Lower bounds from smaller clusters, for charges (−1, −1, −1, +3) of masses (2, 2, 1.5, 1)

Four point charges move in continuous three-dimensional space, with H = Σ pᵢ²/2mᵢ + Σᵢ<ⱼ qᵢqⱼ/rᵢⱼ and ħ = 1. Particles 1 to 4 have charges −1, −1, −1, +3 and masses 2, 2, 1.5, 1. E is the bottom of the spectrum, at zero total momentum, with identical particles symmetric in space. Labels such as 14 name groups of particles. Bound E by splitting H.

Bounds are rounded outwards (lower ones down, upper ones up), with each ν in the sums over pairs rounded down. Gaps, and percentages of them, come from the printed numbers.

If H is split into pieces, E is at least the sum of their ground energies. An attraction −g/r with kinetic energy νk²/2, where the momentum k is conjugate to the separation, has the ground energy −g²/(2ν). An isolated pair has ν = 1/mᵢ + 1/mⱼ:
attracting pairs | g | ν | energy alone
14, 24 | 3 | 1.5 | −3
34 | 3 | 5/3 | −2.7

Drop the repulsions (12, 13, 23) and divide each particle's kinetic energy equally among its attractions. Rounded down, the pairs get ν₁₄ = ν₂₄ = 5/6; ν₃₄ = 1, so E ≥ −½[2 × 9/(5/6) + 9/1] = −15.300. Better, particle 4 gives 0.39 to 14, 0.39 to 24 and 0.22 to 34. Then ν₁₄ = ν₂₄ = 0.89; ν₃₄ = 0.8866, and E ≥ −½[2 × 9/0.89 + 9/0.8866] ≥ −15.188.

At zero total momentum p₁ can be eliminated, and any combination Σcₙpₙ with cⱼ − cᵢ = 1 (and c₁ = 0) is conjugate to the separation of i and j. A semidefinite program picks
k₁₄ = 0.64p₂ + 0.64p₃ + p₄, ν₁₄ = 1.22
k₂₄ = −0.64p₂ + 0.36p₄, ν₂₄ = 1.22
k₃₄ = −0.7p₃ + 0.3p₄, ν₃₄ = 1.346
To three decimals, Σνk² is 0.999p₂² + 1.159p₃² + 1.499p₄² + 0.999p₂·p₃ + 0.999p₂·p₄ + 0.996p₃·p₄, and twice the kinetic energy is p₂² + 1.167p₃² + 1.5p₄² + p₂·p₃ + p₂·p₄ + p₃·p₄. Unrounded, the latter minus the former is positive semidefinite. So E ≥ −½[2 × 9/1.22 + 9/1.346] ≥ −10.721.

A triple can also keep part of a repulsion. Each takes a positive part of the kinetic form, which fixes its three ν (rounded here, with their shares of the isolated values; the rest of each is spent in triples that lack that pair). Its energy is at least inf (hφ)/φ for its Hamiltonian h and any φ > 0 (Barta). Here log φ is a polynomial of 255 terms in compactified distances, and Bernstein expansions verify the infimum. With optimized shares:
124: potential −1.59/r₁₄ − 1.59/r₂₄ + 1/r₁₂, with ν₁₄ = 0.7623 (51%), ν₂₄ = 0.7623 (51%), ν₁₂ = 0.3330 (33%). Its pair 14 alone would have −1.658, and the triple is above −2.3367.
134 (and likewise 234): potential −1.41/r₁₄ − 1.5/r₃₄ + 1/r₁₃, with ν₁₄ = 0.6711 (45%), ν₃₄ = 0.7882 (47%), ν₁₃ = 0.3718 (32%). Its pair 14 alone would have −1.481, and the triple is above −1.9471.
So E ≥ −2.3367 − 2 × 1.9471 ≥ −6.231.

From above, 200 correlated Gaussians give E ≤ −6.035, in ball arithmetic. Relative to that energy:
pieces | E ≥ | gap | seconds
pairs, equal shares | −15.300 | 154% | –
pairs, tuned shares | −15.188 | 152% | –
pairs, mixed momenta | −10.721 | 78% | 0.02
triples | −6.231 | 3.2% | 75
Thus −6.231 ≤ E ≤ −6.035, from the row for triples. Triples close 96% of the gap that pairs leave.

The rest is uncertified. The triples' own trial energies add up to −6.212, so up to about 9.7% of their gap comes from bounding them, and the rest from the splitting. With the repulsions dropped, the best triples would give about −10.5. In the Gaussian state the repulsion is 1.21 (12) and 2.12 (13, 23), or 71% of the pairs' gap of 4.686. Each triple's mean in that state exceeds its bound. The last column is the loss, relative to |E|, of the best splitting without that triple and its copies.
triple | mean | excess, over all copies | loss without it
124 | −2.2728 | 0.0639 | 24%
134 (×2) | −1.8815 | 0.1312 | 44%

The relaxations' optimal ⟨1/r⟩, beside the Gaussian state's:
pairs | coupling | pairs' optimum | triples' optimum | Gaussians
12 | +1 | dropped | 1.2 | 1.21
13, 23 | +1 | dropped | 1.0 | 1.06
14, 24 | −3 | 2.46 | 1.8 | 1.82
34 | −3 | 2.23 | 1.5 | 1.50